Exact dimer ground states of a spin-(½, ½, 2) chain with one dimer and a lone spin per cell

Each cell n ∈ ℤ has spins aₙ, bₙ and cₙ of lengths ½, ½ and 2 (ħ = 1), in that order. With Tₙ = aₙ + bₙ,

H = D + λV, D = Σₙ 0.5 Tₙ², V = Σₙ [cₙ·Tₙ₊₁ + cₙ·Tₙ + aₙ₊₁·Tₙ].

Singlets on these dimers have energy 0. Bracket the range −λ₋ ≤ λ ≤ λ₊ in which no state is lower.

Bounds are rounded outwards (lower ones down, upper ones up), but values after ≈ are rounded to the nearest. Percentages come from the printed bounds.

If C is a spin, or a sum of spins, outside a dimer of total spin T, and has length at most ℓ, then −r T²/2 ≤ C·T ≤ ℓ T²/2, with r = 1 for ℓ = ½ and ℓ + 1 otherwise, the triplet being the worst case. H ≥ 0 as long as each dimer's term in D pays for its terms in λV.

For λ > 0, the terms of V, grouped by dimer, obey (cₙ₋₁ + cₙ + aₙ₊₁)·Tₙ ≥ −(11/2) Tₙ²/2, so λ₊ ≥ 2/11.

Any state with ⟨λV⟩ < 0 wins once |λ| > ⟨D⟩/|⟨V⟩|. Trial states that gained little or nothing are left out. As a product state that repeats every two cells, couple a₁ with b₁ to a singlet, so that ⟨a₁·b₁⟩ = −3/4; couple c₁ with a₂ to total spin 3/2, pointing up, so that ⟨c₁·a₂⟩ = −3/2, ⟨cᶻ₁⟩ = 9/5 and ⟨aᶻ₂⟩ = −3/10; likewise c₂ with b₂, pointing up. Per cell this has ⟨D⟩ = 21/50 and ⟨V⟩ = −51/25, so λ₊ ≤ 7/34 ≈ 0.2059. The best state of a finite run, with singlets and unpolarized lone spins elsewhere, gives λ₊ ≤ 1/5 on c₁…c₂ (total spin 3), 0.1965 on c₁…b₃ (3), 0.1949 on c₁…c₃ (4) and 0.1946 on c₁…b₄ (4). Sharing each term among its copies in a cluster, equally or optimally, gives these lower bounds on λ₊:

best cluster tried of each length | equal shares | optimized | short of 0.1946 by | time
c₁…a₃ | 0.181 | 0.181 | 7.0% | 0.03 s
a₁…c₂ | 0.130 | 0.183 | 6.0% | 0.05 s
c₁…c₃ | 0.183 | 0.1905 | 2.1% | 0.1 s
c₁…a₄ | 0.181 | 0.1907 | 2.0% | 0.5 s
a₁…c₃ | 0.153 | 0.1909 | 1.9% | 3 s

So 0.1909 ≤ λ₊ ≤ 0.1946. The lower bound comes from the row a₁…c₃, and the upper from the finite run c₁…b₄, by separate certificates that are not printed.

For λ < 0, the terms of −V, grouped by dimer, obey −(cₙ₋₁ + cₙ + aₙ₊₁)·Tₙ ≥ −(9/2) Tₙ²/2, so λ₋ ≥ 2/9.

As a product state that repeats every cell, point a₁, b₁, c₁ up. Per cell this has ⟨D⟩ = 1 and ⟨V⟩ = 9/2, so λ₋ ≤ 2/9 ≈ 0.2222. So λ₋ = 2/9 exactly.